A sum of squares for the transverse-field Ising model on a graph of five sites and six bonds

Each site has a spin ½ with Pauli matrices X, Y, Z, and a string is a product of these. Enclose the lowest eigenvalue E₀ of
  (a) H = 4Z₁Z₂ + 4Z₁Z₃ + 4Z₂Z₃ + 4Z₂Z₄ + 4Z₃Z₄ + 4Z₃Z₅ − 3X₁ − 3X₂ − 3X₃ − 3X₄ − 3X₅
  (b) H = 2Z₁Z₂ + Z₁Z₃ + 2Z₂Z₃ + 2Z₂Z₄ + Z₃Z₄ + Z₃Z₅ − 3X₁ − 3X₂ − 3X₃ − 3X₄ − 3X₅

Bounds are rounded outwards (lower ones down, upper ones up). Unless stated otherwise, percentages come from the rounded numbers as printed.

(a) Giving each term its own lowest eigenvalue, E₀ ≥ −39. The aim is to write the energy as a constant plus squares A†A, whose means cannot be negative. H is unchanged by the site permutation (1 4). Average the ground state over the group that this generates, and write ≃ between operators that then have equal means. Then H ≃ 8Z₁Z₂ + 8Z₁Z₃ + 4Z₂Z₃ + 4Z₃Z₅ − 6X₁ − 3X₂ − 3X₃ − 3X₅. In A†A, two strings with real coefficients leave a cross term only if they commute, and a relative factor i reverses that. Take
  A₁ = 8 + 6Z₃Z₅ − 9X₃ + 5iZ₁Y₃ + 3Z₄Z₅
    A₁†A₁ = 215 + 96Z₃Z₅ − 144X₃ + 48Z₄Z₅ + 60Z₁X₃Z₅ + 36Z₃Z₄ + 90Z₁Z₃ − 54X₃Z₄Z₅ ≃ 215 + 96Z₃Z₅ − 144X₃ + 48Z₁Z₅ + 6Z₁X₃Z₅ + 126Z₁Z₃
  A₂ = 10 + 2Z₂Z₃ + 7Z₂Z₄ + 4Z₃Z₄ − 8X₄ − iY₂Z₄ + 2iZ₃Y₄
    A₂†A₂ = 238 + 96Z₂Z₃ + 156Z₂Z₄ + 140Z₃Z₄ − 144X₄ − 4Z₂Z₃X₄ − 4X₂Z₃Z₄ − 14X₂ + 16Y₂Y₄ ≃ 238 + 96Z₂Z₃ + 156Z₁Z₂ + 140Z₁Z₃ − 144X₁ − 4X₁Z₂Z₃ − 4Z₁X₂Z₃ − 14X₂ + 16Y₁Y₂
  A₃ = 7 − 8X₂ + 4iZ₁Y₂ + 2iZ₂Y₄
    A₃†A₃ = 133 − 112X₂ + 64Z₁Z₂ − 32Y₂Y₄ ≃ 133 − 112X₂ + 64Z₁Z₂ − 32Y₁Y₂
  A₄ = 2Z₃ − Z₄ + 4Z₅ − 3iY₅
    A₄†A₄ = 30 − 4Z₃Z₄ + 16Z₃Z₅ − 8Z₄Z₅ − 24X₅ ≃ 30 − 4Z₁Z₃ + 16Z₃Z₅ − 8Z₁Z₅ − 24X₅
Let W = A₁†A₁ + 2A₂†A₂ + A₃†A₃ + 6A₄†A₄, and compare it with the energy term by term:
operator | coefficient in W | in 48H
Z₁Z₂ | 2·156 + 64 = 376 | 384
Z₁Z₃ | 126 + 2·140 + 6·(−4) = 382 | 384
Z₂Z₃ | 2·96 = 192 | 192
Z₃Z₅ | 96 + 6·16 = 192 | 192
X₁ | 2·(−144) = −288 | −288
X₂ | 2·(−14) − 112 = −140 | −144
X₃ | −144 | −144
X₅ | 6·(−24) = −144 | −144
Z₁Z₅ | 48 + 6·(−8) = 0 | 0
Z₁X₃Z₅ | 6 | 0
X₁Z₂Z₃ | 2·(−4) = −8 | 0
Z₁X₂Z₃ | 2·(−4) = −8 | 0
Y₁Y₂ | 2·16 − 32 = 0 | 0
1 | 215 + 2·238 + 133 + 6·30 = 1004 | 0
So 48H ≃ W − 1004 + 8Z₁Z₂ + 2Z₁Z₃ − 4X₂ − 6Z₁X₃Z₅ + 8X₁Z₂Z₃ + 8Z₁X₂Z₃. As ⟨W⟩ ≥ 0 and no string's mean exceeds 1 in size, E₀ ≥ (−1004 − 8 − 2 − 4 − 6 − 8 − 8)/48 = −65/3 ≥ −21.6667.

For an upper bound, take these blocks side by side (unnormalized, with Z = 1 on ↑):
  2|↑↑⟩ + 5|↑↓⟩ + |↓↑⟩ + |↓↓⟩ on sites 1 and 2, with ⟨X₁⟩ = 14/31, ⟨Z₁⟩ = 27/31, ⟨X₂⟩ = 22/31, ⟨Z₂⟩ = ⟨Z₁Z₂⟩ = −21/31
  |↑↑⟩ + |↑↓⟩ + 5|↓↑⟩ + 2|↓↓⟩ on sites 3 and 5, with ⟨X₃⟩ = 14/31, ⟨Z₃⟩ = −27/31, ⟨X₅⟩ = 22/31, ⟨Z₃Z₅⟩ = −21/31
  4|↑⟩ + |↓⟩ on site 4, with ⟨X₄⟩ = 8/17, ⟨Z₄⟩ = 15/17
A term's mean is the product of its parts' means in the blocks. This gives ⟨H⟩ = 4·(−21/31) + 4·(27/31)·(−27/31) + 4·(−21/31)·(−27/31) + 4·(−21/31)·(15/17) + 4·(−27/31)·(15/17) + 4·(−21/31) − 3·(14/31) − 3·(22/31) − 3·(14/31) − 3·(8/17) − 3·(22/31) ≤ −19.9380.

Hence −21.6667 ≤ E₀ ≤ −19.9380, a gap of 8.7% of the trial energy's depth below the spectrum's mean (at 0). Numerically (uncertified) E₀ ≈ −20.7277, so the lower bound has 54% of the slack. Of the unrounded lower bound's slack in the ground state, in shares rounded to add up, the squares in turn hold 30%, 11%, 4%, 4%, and the leftover terms 51%.

(b) Term by term, E₀ ≥ −24. Average as before. Then H ≃ 4Z₁Z₂ + 2Z₁Z₃ + 2Z₂Z₃ + Z₃Z₅ − 6X₁ − 3X₂ − 3X₃ − 3X₅. Take
  A₁ = 3 + Z₃Z₅ − 3X₅
    A₁² = 19 + 6Z₃Z₅ − 18X₅
  A₂ = 6 + 2Z₂Z₃ + 3Z₂Z₄ − 6X₂
    A₂² = 85 + 24Z₂Z₃ + 36Z₂Z₄ − 72X₂ + 12Z₃Z₄ ≃ 85 + 24Z₂Z₃ + 36Z₁Z₂ − 72X₂ + 12Z₁Z₃
  A₃ = Z₂ + 3Z₃ + Z₄ − 3iY₃
    A₃†A₃ = 20 + 6Z₂Z₃ + 2Z₂Z₄ + 6Z₃Z₄ − 18X₃ ≃ 20 + 6Z₂Z₃ + 2Z₁Z₂ + 6Z₁Z₃ − 18X₃
  A₄ = 3Z₂ + Z₃ + 9Z₄ − 8iY₄
    A₄†A₄ = 155 + 6Z₂Z₃ + 54Z₂Z₄ + 18Z₃Z₄ − 144X₄ ≃ 155 + 6Z₂Z₃ + 54Z₁Z₂ + 18Z₁Z₃ − 144X₁
Let W = 4A₁² + A₂² + 3A₃†A₃ + A₄†A₄:
operator | in W | in 24H
Z₁Z₂ | 36 + 3·2 + 54 = 96 | 96
Z₁Z₃ | 12 + 3·6 + 18 = 48 | 48
Z₂Z₃ | 24 + 3·6 + 6 = 48 | 48
Z₃Z₅ | 4·6 = 24 | 24
X₁ | −144 | −144
X₂ | −72 | −72
X₃ | 3·(−18) = −54 | −72
X₅ | 4·(−18) = −72 | −72
1 | 4·19 + 85 + 3·20 + 155 = 376 | 0
So 24H ≃ W − 376 − 18X₃. Thus E₀ ≥ (−376 − 18)/24 = −197/12 ≥ −16.4167.

For an upper bound, start from the state with X₁ = X₂ = X₃ = X₄ = X₅ = 1. With c = cos θ and s = sin θ, U = exp(iθG/2) has U†PU = cP + i·sPG if P anticommutes with G. Apply U in turn for
  G = Y₂Z₄, c₁ = 24/25, s₁ = −7/25
  G = Y₁Z₂, c₂ = 24/25, s₂ = −7/25
  G = Y₂Z₃, c₃ = 24/25, s₃ = −7/25
Only products of the fixed strings have nonzero means in the starting state, so ⟨Z₁Z₂⟩ = s₂c₃ = −168/625, ⟨Z₁Z₃⟩ = ⟨Z₃Z₄⟩ = ⟨Z₃Z₅⟩ = 0, ⟨Z₂Z₃⟩ = c₁c₂s₃ = −4032/15625, ⟨Z₂Z₄⟩ = s₁c₃ = −168/625, ⟨X₁⟩ = c₂ = 24/25, ⟨X₂⟩ = c₁c₂c₃ = 13824/15625, ⟨X₃⟩ = c₃ = 24/25, ⟨X₄⟩ = c₁ = 24/25, ⟨X₅⟩ = 1. This gives ⟨H⟩ = 2·(−168/625) + 2·(−4032/15625) + 2·(−168/625) − 3·(24/25) − 3·(13824/15625) − 3·(24/25) − 3·(24/25) − 3 ≤ −15.8855.

Hence −16.4167 ≤ E₀ ≤ −15.8855, a gap of 3.3% of the trial energy's depth below the spectrum's mean (at 0). Numerically E₀ ≈ −15.9996, so the lower bound has 79% of the slack. The squares hold 10%, 52%, 23%, 7%, and the leftover terms 8%.